Classical Heisenberg spins on the pyrochlore lattice, with J₁, J₂, J₃′, J₄ and J₅

The infinite pyrochlore lattice has sites (0,0,0), (1,1,0), (1,0,1), (0,1,1), repeated with periods (2,2,0), (2,0,2) and (0,2,2), with metric R² = x² + y² + z². Each site has a classical unit vector S in three dimensions, and H = Σ J Sᵢ·Sⱼ, counting each pair once, with couplings labelled by symmetry class.

class | R² | example | pairs per site
1 | 2 | (0,0,0) to (1,1,0) | 3
2 | 6 | (0,0,0) to (2,−1,1) | 6
3′ | 8 | (0,0,0) to (2,2,0), a site at its midpoint | 3
4 | 10 | (0,0,0) to (−3,1,0) | 6
5 | 14 | (0,0,0) to (3,2,1) | 12

Bound the ground-state energy per site, E₀, for (J₁, J₂, J₃′, J₄, J₅) = (−4, 2, 2, −2, −1), (10, 2, 3, −6, 7), (20, 7, 3, 5, −6) and (5, 1, −1, −1, −1).

Decimal bounds are rounded outwards (lower ones down, upper ones up). The field that saturates the spins is rounded up, and gaps come from the printed bounds.

The Luttinger–Tisza method relaxes |S| = 1 on every site to ⟨|S|²⟩ = 1 on average. The energy is then a quadratic form in Fourier modes, so E₀ ≥ min λ(k), where λ is the lowest eigenvalue of Λ = ½ Σ J e^(ik·r), summed over the separations r from one sublattice to another. Here k·r = ux + vy + wz, and the sublattices are those of (0,0,0), (0,1,1), (1,0,1) and (1,1,0). The nonzero upper entries are
Λ₁₁ = J₃′(cos(2u+2v) + cos(2u+2w) + cos(2v+2w))
Λ₁₂ = J₁ cos(v+w) + J₂(cos(2u+v−w) + cos(2u−v+w)) + J₄(cos(3v−w) + cos(v−3w)) + J₅(cos(2u+3v+w) + cos(2u+v+3w) + cos(2u−v−3w) + cos(2u−3v−w))
Λ₁₃ = J₁ cos(u+w) + J₂(cos(u+2v−w) + cos(u−2v−w)) + J₄(cos(3u−w) + cos(u−3w)) + J₅(cos(3u+2v+w) + cos(3u−2v+w) + cos(u+2v+3w) + cos(u−2v+3w))
Λ₁₄ = J₁ cos(u+v) + J₂(cos(u−v+2w) + cos(u−v−2w)) + J₄(cos(3u−v) + cos(u−3v)) + J₅(cos(3u+v+2w) + cos(3u+v−2w) + cos(u+3v+2w) + cos(u+3v−2w))
Λ₂₂ = J₃′(cos(2u−2w) + cos(2u−2v) + cos(2v+2w))
Λ₂₃ = J₁ cos(u−v) + J₂(cos(u+v+2w) + cos(u+v−2w)) + J₄(cos(3u+v) + cos(u+3v)) + J₅(cos(3u−v+2w) + cos(3u−v−2w) + cos(u−3v+2w) + cos(u−3v−2w))
Λ₂₄ = J₁ cos(u−w) + J₂(cos(u+2v+w) + cos(u−2v+w)) + J₄(cos(3u+w) + cos(u+3w)) + J₅(cos(3u+2v−w) + cos(3u−2v−w) + cos(u+2v−3w) + cos(u−2v−3w))
Λ₃₃ = J₃′(cos(2u+2w) + cos(2u−2v) + cos(2v−2w))
Λ₃₄ = J₁ cos(v−w) + J₂(cos(2u+v+w) + cos(2u−v−w)) + J₄(cos(3v+w) + cos(v+3w)) + J₅(cos(2u+3v−w) + cos(2u+v−3w) + cos(2u−v+3w) + cos(2u−3v+w))
Λ₄₄ = J₃′(cos(2u+2v) + cos(2u−2w) + cos(2v−2w))

Symmetric points of the zone, with some exact eigenvalues, are:
k₁ = (0°, 0°, 0°): 3J₃′ − J₁ − 2J₂ − 2J₄ − 4J₅ (×3), 3J₁ + 6J₂ + 3J₃′ + 6J₄ + 12J₅
k₂ = (90°, 0°, 0°): J₁ − 2J₂ − J₃′ + 2J₄ − 4J₅ (×2), 2J₂ + 4J₅ − J₁ − J₃′ − 2J₄ (×2)
k₃ = (90°, 45°, 0°): J₁ − 2J₂ − J₃′ (×2), 2J₂ − J₁ − J₃′ (×2)
k₄ = (45°, 45°, 45°): −3J₃′, 2J₁ + J₃′ − 4J₄, J₃′ + 2J₄ − J₁ (×2)

For (−4, 2, 2, −2, −1), in terms of each class's mean C = ⟨Sᵢ·Sⱼ⟩, the energy per site is E = −12C₁ + 12C₂ + 6C₃′ − 12C₄ − 12C₅ ≥ −54. A squared sum of the spins a, b, c, … of a cluster is never negative, and averaging it over the cluster's symmetry images constrains these means. Brackets give the classes of its pairs. Elaborate squares can do better than simple ones, but are listed only where they match the best bound from λ.
On the 5-site cluster a (0,0,0), b (1,1,0), c (2,2,0), d (0,1,1), e (3,2,1) [ab, ad, bc, bd, ce in class 1; be, cd in 2; ac in 3′; de in 4; ae in 5], L₁ = ⟨|a − b + c + d − e|²⟩ = 5 − 6C₁ + 4C₂ + 2C₃′ − 2C₄ − 2C₅ ≥ 0.
On the tetrahedron a (−1,−1,0), b (0,0,0), c (−3,0,1), d (0,2,2) [ab in 1; ac in 2; bd in 3′; bc in 4; ad, cd in 5], ⟨|a − b + c − d|²⟩ = 4 − 2C₁ + 2C₂ + 2C₃′ − 2C₄ − 4C₅, so L₂ = 2 − C₁ + C₂ + C₃′ − C₄ − 2C₅ ≥ 0.
On the tetrahedron a (−1,−1,0), b (0,0,0), c (2,−1,1), d (1,0,1) [ab, bd, cd in 1; ad, bc in 2; ac in 4], ⟨|a − b − c + d|²⟩ = 4 − 6C₁ + 4C₂ − 2C₄, so L₃ = 2 − 3C₁ + 2C₂ − C₄ ≥ 0.
On a (3,−1,0), b (0,0,0), c (2,2,0), d (1,0,1), e (0,1,1) [bd, be, de in 1; ad, cd, ce in 2; bc in 3′; ab, ac in 4; ae in 5], ⟨|2a − b − c + d − e|²⟩ = 8 − 2C₁ + 4C₂ + 2C₃′ − 8C₄ − 4C₅, so L₄ = 4 − C₁ + 2C₂ + C₃′ − 4C₄ − 2C₅ ≥ 0.
On the tetrahedron a (0,0,0), b (2,3,1), c (3,1,2), d (1,2,3) [bc, bd, cd in 2; ab, ac, ad in 5], ⟨|b + c + d − a|²⟩ = 4 + 6C₂ − 6C₅, so L₅ = 2 + 3C₂ − 3C₅ ≥ 0. So E + 151/8 = (3/8)L₁ + (15/4)L₂ + (3/2)L₃ + (3/2)L₄ + (1/4)L₅ ≥ 0.
In floating point, λ = −18, −10, −10, −6 at the symmetric points. The least found is −18, at k₁. A grid of N steps along each reciprocal period misses at most B(2π/N)²/8, where B sums bounds on Λ's second derivatives in those phases. With B = 90, the grids N = 8, 64, 8192 (refined only where needed, in interval arithmetic) each have the least λ = −18, and so prove E₀ ≥ −25.0, −18.11, −18.0001, in 0.5 s.
Collinear spins at azimuth k·r + φ on the site at r (one φ for each sublattice), with k = (0°, 0°, 0°), φ = (0°, 0°, 0°, 0°), all at polar angle 90° (as whenever none is given), have C = (1, 1, 1, 1, 1) and E = −18. So −18.0001 ≤ E₀ ≤ −18. Relative to the size of the upper bound, the gaps were 200% (bonds), 4.9% (squares) and 0.00056% (Luttinger–Tisza, all from the grid and rounding).

For (10, 2, 3, −6, 7), E = 30C₁ + 12C₂ + 9C₃′ − 36C₄ + 84C₅ ≥ −171.
On a (1,1,0), b (3,3,0), c (1,0,1), d (0,1,1), e (2,0,2) [ac, ad, cd, ce in 1; ae, de in 2; ab in 3′; bc, bd, be in 5], L₆ = ⟨|a + b + c + d + e|²⟩ = 5 + 8C₁ + 4C₂ + 2C₃′ + 6C₅ ≥ 0.
On the tetrahedron a (3,−1,0), b (0,0,0), c (0,1,1), d (3,2,1) [bc in 1; ab, ad, cd in 4; ac, bd in 5], ⟨|b + d − a − c|²⟩ = 4 − 2C₁ − 6C₄ + 4C₅, so L₇ = 2 − C₁ − 3C₄ + 2C₅ ≥ 0.
On the tetrahedron a (4,0,0), b (1,1,0), c (3,3,0), d (1,0,1) [bd in 1; bc in 3′; ab, ac, ad in 4; cd in 5], ⟨|b + c + d − a|²⟩ = 4 + 2C₁ + 2C₃′ − 6C₄ + 2C₅, so L₈ = 2 + C₁ + C₃′ − 3C₄ + C₅ ≥ 0.
On the tetrahedron a (0,0,0), b (−3,1,0), c (−3,0,1), d (0,1,1) [ad, bc in 1; ab, ac, bd, cd in 4], ⟨|a − b − c + d|²⟩ = 4 + 4C₁ − 8C₄, so L₉ = 1 + C₁ − 2C₄ ≥ 0.
On (3,1,−2), (0,0,0), (2,3,1) [all pairs in class 5], ⟨|a + b + c|²⟩ = 3 + 6C₅, so L₁₀ = 1 + 2C₅ ≥ 0. So E + 639/10 = 3L₆ + (21/5)L₇ + 3L₈ + (36/5)L₉ + (273/10)L₁₀ ≥ 0.
Here λ = −21, −37, −9, −19 at the symmetric points. The least found is −37.0515, at k = (88.5°, 0°, 0°). With B = 801/2, the grids N = 8, 64, 8192 have the least λ = −37, −37.0057, −37.0515, and so prove E₀ ≥ −67.9, −37.49, −37.0516, in 3 s.
Coplanar spins with k = (88.5°, 0°, 0°), φ = (0°, 0°, 0°, 0°) have C = (0.350785, −0.315425, −0.332420, 0.315906, −0.350304) and E ≤ −37.0514. So −37.0516 ≤ E₀ ≤ −37.0514. The gaps were 362% (bonds), 72% (squares) and 0.00054% (Luttinger–Tisza, all from the grid and rounding). The lower bound used only ⟨|S|²⟩ = 1, so it holds for every mode. The uniform mode has eigenvalue 99, so at magnetization M, E ≥ −37.0516 + 136.0516M², and a field h ≥ 272.11, which adds −hM, saturates the spins.

For (20, 7, 3, 5, −6), E = 60C₁ + 42C₂ + 9C₃′ + 30C₄ − 72C₅ ≥ −213.
On a (0,0,0), b (1,1,0), c (2,2,0), d (2,−1,1), e (1,0,1), f (0,1,1) [ab, ae, af, bc, be, bf, de, ef in 1; ad, bd, ce, cf in 2; ac, df in 3′; cd in 4], ⟨|a + b + c + d + e + f|²⟩ = 6 + 16C₁ + 8C₂ + 4C₃′ + 2C₄, so L₁₁ = 3 + 8C₁ + 4C₂ + 2C₃′ + C₄ ≥ 0.
On a (2,1,−1), b (0,0,0), c (1,1,0), d (2,2,0), e (1,0,1), f (0,1,1) [ac, ad, bc, be, bf, cd, ce, cf, ef in 1; ab, ae, de, df in 2; af, bd in 3′], ⟨|a + b + c + d + e + f|²⟩ = 6 + 18C₁ + 8C₂ + 4C₃′, so L₁₂ = 3 + 9C₁ + 4C₂ + 2C₃′ ≥ 0.
On the tetrahedron a (3,1,−2), b (0,3,−1), c (0,0,0), d (3,2,1) [ad, bc in 4; ab, ac, bd, cd in 5], ⟨|a − b − c + d|²⟩ = 4 + 4C₄ − 8C₅, so L₁₃ = 1 + C₄ − 2C₅ ≥ 0.
On the sites of L₆, L₁₄ = ⟨|a − b + c + d + e|²⟩ = 5 + 8C₁ + 4C₂ − 2C₃′ − 6C₅ ≥ 0. So E + 2113/36 = (38/9)L₅ + (55/12)L₁₁ + (4/3)L₁₂ + (305/12)L₁₃ + (17/12)L₁₄ ≥ 0.
Here λ = −11, −43, −9, −9 at the symmetric points. The least found is −131/3, at k = (38.6°, 38.6°, 0°). With B = 396, the grids N = 8, 64, 8192 have the least λ = −43, −43.6269, −43.66667, and so prove E₀ ≥ −73.6, −44.11, −43.6667, in 7 s. The eigenvector there would need |S|² = (2, 0, 0, 2) on the sublattices.
Coplanar spins with k = (0°, 90°, 0°), φ = (0°, 0°, 180°, 180°) have C = (−1/3, 1/3, −1/3, −1/3, 1/3) and E = −43. So −43.6667 ≤ E₀ ≤ −43. The gaps were 395% (bonds), 36% (squares) and 1.6% (Luttinger–Tisza).

For (5, 1, −1, −1, −1), E = 15C₁ + 6C₂ − 3C₃′ − 6C₄ − 12C₅ ≥ −42.
On the tetrahedron a (3,0,−1), b (3,−1,0), c (0,0,0), d (0,1,1) [ab, cd in 1; ac, bc in 4; ad, bd in 5], ⟨|a + b − c − d|²⟩ = 4 + 4C₁ − 4C₄ − 4C₅, so L₁₅ = 1 + C₁ − C₄ − C₅ ≥ 0.
On the sites of L₆, ⟨|a − 2b + c + d + e|²⟩ = 8 + 8C₁ + 4C₂ − 4C₃′ − 12C₅, so L₁₆ = 2 + 2C₁ + C₂ − C₃′ − 3C₅ ≥ 0. So E + 59/5 = (1/5)L₅ + (9/5)L₉ + (6/5)L₁₄ + (12/5)L₁₅ + (3/5)L₁₆ ≥ 0.
Here λ = −4, −4, −2, −8 at the symmetric points. The least found is −8, at k₄. With B = 297/4, the grids N = 8, 64, 128 each have the least λ = −8, and so prove E₀ ≥ −13.8, −8.090, −8.023, in 10 s.
Coplanar spins with k = (43.8°, 0°, 0°), φ = (0°, 0°, 180°, 180°) have C = (−0.14784, −0.46721, 0.36125, 0.31318, −0.00619) and E ≤ −7.9094. Coplanar spins with periods (2,0,2), (2,4,−2), (−2,4,2), pointing along [−1,0,0] at (0,0,0), (4,1,1), (2,3,1), (1,2,3); [0,−1,0] at (1,1,0), (0,2,2), (3,3,0), (5,0,1); [0,1,0] at (1,0,1), (2,2,0), (5,1,0), (1,3,2); [1,0,0] at (0,1,1), (4,0,0), (3,2,1), (0,3,3), have C = (−1/3, 0, 1/3, 1/3, 0) and E = −8. So −8.023 ≤ E₀ ≤ −8. The gaps were 425% (bonds), 48% (squares) and 0.29% (Luttinger–Tisza, all from the grid and rounding).